Spin conditions in density-matrix bounds: NiCH, (11e, 7o)

The model geometry, chosen for the doublet, is Cs, with these bond lengths in Å: Ni–C 1.63; C–H 1.12. Angle: H–C–Ni 148°. H is the Coulomb Hamiltonian of 11 electrons in the 7 natural orbitals of a CASSCF/def2-TZVP solution, averaged equally over ²A′ and ⁴A″, with 12 inner orbitals (10 a′, 2 a″) kept full. This finite model is defined by its integrals in double precision, and its lower bounds say nothing about the continuum.

Orbitals (Cs labels; main atomic weights):
1 (a″): Ni 3d
2 (a′): σ(Ni–C, C–H); C 2s 67%, Ni 4s 13%
3 (a′): Ni 3d
4 (a″): π(Ni–C); Ni 3d 82%, C 2p 18%
5 (a′): Ni 3d
6 (a′): C 2p
7 (a″): π*(Ni–C); C 2p 78%, Ni 3d 18%

The determinant Φ with occupations |2222210⟩ and unpaired spins up lies at −1544.9068 hartree. E is H's lowest doublet eigenvalue, in millihartree (mEh) from there, and −E will be called the correlation energy. How much does each way of imposing the spin tighten the lower bound, and can the bounds order the doublet and the quartet of this H?

Energy bounds are rounded outwards (lower ones down, upper ones up). The gaps and percentages that follow come from the printed numbers.

⟨H⟩ is linear in the one- and two-electron density matrices (the moments), so its minimum under conditions that every state obeys is a lower bound, here certified in interval arithmetic. The minimizing moments are called the optimum. With annihilators a, occupations n = a†a and their total N, ⟨B†B⟩ ≥ 0 for any linear combination B of monomials aa (D), a†a† (Q) or a†a (G). For aaa (T1) or a†aa (T2), the three-electron terms cancel in ⟨B†B + BB†⟩ ≥ 0. T2′ is ⟨B†B + CC†⟩ ≥ 0, where C is of type a†aa and B adds single annihilators to it.

Full CI (56 ²A′ functions) gives a state Ψ with the leading weights |2222210⟩ 0.616, |2221211⟩ 0.227, |2220212⟩ 0.090, |2212220⟩ 0.037, |2211221⟩ 0.026, |2212202⟩ 0.00060 and occupations 1.999, 1.998, 1.935, 1.566, 1.999, 1.064, 0.440. Ψ proves E ≤ −218.675 and is numerically exact, so a lower bound's gap to that is its own slack. The lowest quartet (⁴A″, led by |2222111⟩ 0.924, |2221112⟩ 0.070) is at most −199.241.

With only ⟨X(N − 11)⟩ = 0, for X = 1 or a†a, every spin is admitted. ⟨X(S_z − 1/2)⟩ = 0 admits every S ≥ 1/2. ⟨S²⟩ = 3/4 can also be put on spin-averaged moments. One can also fix ⟨S²⟩ together with any S_z of the doublet. In the top component, S_z = 1/2, which is Ψ's and has 6 ↑ and 5 ↓ electrons, ⟨S₋S₊⟩ = 3/4 − 1/2×3/2 = 0, so ⟨XS₊⟩ = 0 as well.

Lower bounds on E, with gaps over the correlation energy (– was not run):
imposed | moments | DQG | DQG+T1 | DQG+T1+T2′ | seconds | ⟨S²⟩ at DQG
no spin | 353 | −232.96 (6.5%) | −229.37 (4.9%) | −222.38 (1.7%) | 0.4/0.7/3.5 | 1.22
S², averaged | 353 | −229.56 (5.0%) | −228.30 (4.4%) | −221.69 (1.4%) | 0.2/0.4/2.6 | 0.75
S_z = 1/2 alone | 903 | −224.10 (2.5%) | −222.57 (1.8%) | – | 1.2/2.3 | 0.85
S², S_z = 1/2, S₊ | 903 | −223.53 (2.2%) | −221.83 (1.4%) | −218.721 (0.021%) | 1.6/2.0/17 | 0.75

The top component closes 55% of the averaged DQG gap.

With S_z = 1/2 alone, the DQG optimum breaks ⟨XS₊⟩ = 0 for X = a†₆↓a₆↑.
term of XS₊ | Ψ | that optimum
a†₁↑a†₆↓a₆↑a₁↓ | 0.000 | 0.002
a†₂↑a†₆↓a₆↑a₂↓ | 0.000 | 0.000
a†₃↑a†₆↓a₆↑a₃↓ | 0.000 | −0.012
a†₄↑a†₆↓a₆↑a₄↓ | −0.057 | −0.034
a†₅↑a†₆↓a₆↑a₅↓ | 0.000 | 0.002
n₆↓ − n₆↑n₆↓ | 0.022 | 0.048
a†₆↓a†₇↑a₇↓a₆↑ | 0.035 | 0.048
sum | 0.000 | 0.054

Even in the top component, the DQG optimum violates T1, for example on orbitals 3 [Ni 3d], 4 [π(Ni–C)], 6 [C 2p] and 7 [π*(Ni–C)]. Take B₁ = a₄↓a₄↑a₃↓, B₂ = a₇↓a₇↑a₆↓ and B₃ = a₇↓a₆↓a₄↑, with {B₁†, B₂} = 0 (braces are anticommutators).
rounded mean of | Ψ | DQG
{B₁†, B₁} = n₃↓n₄↑n₄↓ + (1−n₃↓)(1−n₄↑)(1−n₄↓) = 1 − n₃↓ − n₄↑ − n₄↓ + n₃↓n₄↑ + n₃↓n₄↓ + n₄↑n₄↓ | 0.618 | 0.612
{B₂†, B₂} = n₆↓n₇↑n₇↓ + (1−n₆↓)(1−n₇↑)(1−n₇↓) | 0.618 | 0.588
{B₃†, B₃} = n₄↑n₆↓n₇↓ + (1−n₄↑)(1−n₆↓)(1−n₇↓) | 0.158 | 0.147
{B₁†, B₃} = −[n₄↑ + (1−n₄↑)]a†₃↓a†₄↓a₇↓a₆↓ = −a†₃↓a†₄↓a₇↓a₆↓ | 0.064 | 0.116
{B₂†, B₃} = −[n₆↓n₇↓ − (1−n₆↓)(1−n₇↓)]a†₇↑a₄↑ = (1 − n₆↓ − n₇↓)a†₇↑a₄↑ | 0.305 | 0.285
For B = B₁ + 2B₂ − 4B₃, the last column gives ⟨B†B + BB†⟩ = 0.612 + 4×0.588 + 16×0.147 − 8×0.116 − 16×0.285 = −0.172, against 0.226 in Ψ. Alone, this 3×3 block gives E ≥ −223.18, closing 7.2% of the gap.

There too, the DQG optimum violates T2, for example on orbitals 3 [Ni 3d], 4 [π(Ni–C)], 6 [C 2p] and 7 [π*(Ni–C)]. Take B₁ = a†₆↓a₄↓a₄↑, B₂ = a†₃↓a₇↓a₇↑ and B₃ = a†₃↓a₇↓a₄↑, with {B₁†, B₂} = 0.
rounded mean of | Ψ | DQG
{B₁†, B₁} = n₄↑n₄↓(1−n₆↓) + (1−n₄↑)(1−n₄↓)n₆↓ = n₆↓ + n₄↑n₄↓ − n₄↑n₆↓ − n₄↓n₆↓ | 0.619 | 0.609
{B₂†, B₂} = (1−n₃↓)n₇↑n₇↓ + n₃↓(1−n₇↑)(1−n₇↓) | 0.618 | 0.585
{B₃†, B₃} = (1−n₃↓)n₄↑n₇↓ + n₃↓(1−n₄↑)(1−n₇↓) | 0.158 | 0.145
{B₁†, B₃} = −[n₄↑ + (1−n₄↑)]a†₃↓a†₄↓a₇↓a₆↓ = −a†₃↓a†₄↓a₇↓a₆↓ | 0.064 | 0.116
{B₂†, B₃} = [(1−n₃↓)n₇↓ − n₃↓(1−n₇↓)]a†₇↑a₄↑ = −(n₃↓ − n₇↓)a†₇↑a₄↑ | −0.305 | −0.286
For B = B₁ − 2B₂ − 4B₃, the last column gives ⟨B†B + BB†⟩ = 0.609 + 4×0.585 + 16×0.145 − 8×0.116 − 16×0.286 = −0.235, against 0.227 in Ψ. Alone, this 3×3 block gives E ≥ −223.06, closing 9.7% of the gap.

With averaged moments, the DQG optimum violates T1, for example on orbitals 4 [π(Ni–C)], 6 [C 2p] and 7 [π*(Ni–C)]. Take B₁ = a₆↓a₆↑a₄↑ and B₂ = a₇↓a₇↑a₄↑.
rounded mean of | averaged Ψ | DQG
{B₁†, B₁} = n₄↑n₆↑n₆↓ + (1−n₄↑)(1−n₆↑)(1−n₆↓) = 1 − n₄↑ − n₆↑ − n₆↓ + n₄↑n₆↑ + n₄↑n₆↓ + n₆↑n₆↓ | 0.051 | 0.066
{B₂†, B₂} = n₄↑n₇↑n₇↓ + (1−n₄↑)(1−n₇↑)(1−n₇↓) | 0.003 | 0.000
{B₁†, B₂} = [n₄↑ + (1−n₄↑)]a†₆↑a†₆↓a₇↓a₇↑ = a†₆↑a†₆↓a₇↓a₇↑ | −0.005 | −0.052
In the last column B₂ has a mean square of about zero, which by Cauchy–Schwarz leaves no room for such a cross term. For B = B₁ + B₂, ⟨B†B + BB†⟩ = 0.066 + 0.000 − 2×0.052 = −0.038, against 0.044 in the averaged Ψ.

The quartet is bounded with averaged moments and ⟨S²⟩ = 15/4. With the top component's bounds and the two trial energies, that encloses its height above the doublet.
conditions | quartet ≥ | at least | at most
DQG | −200.144 | −200.144 − (−218.675) = 18.531 | −199.241 − (−223.53) = 24.289
DQG+T1 | −200.144 | −200.144 − (−218.675) = 18.531 | −199.241 − (−221.83) = 22.589
DQG+T1+T2′ | −199.279 | −199.279 − (−218.675) = 19.396 | −199.241 − (−218.721) = 19.480
DQG proves that the doublet is the lower of the two in these orbitals, and the last rung pins the splitting to a width of 0.084, or 0.43% of the trial energies' difference.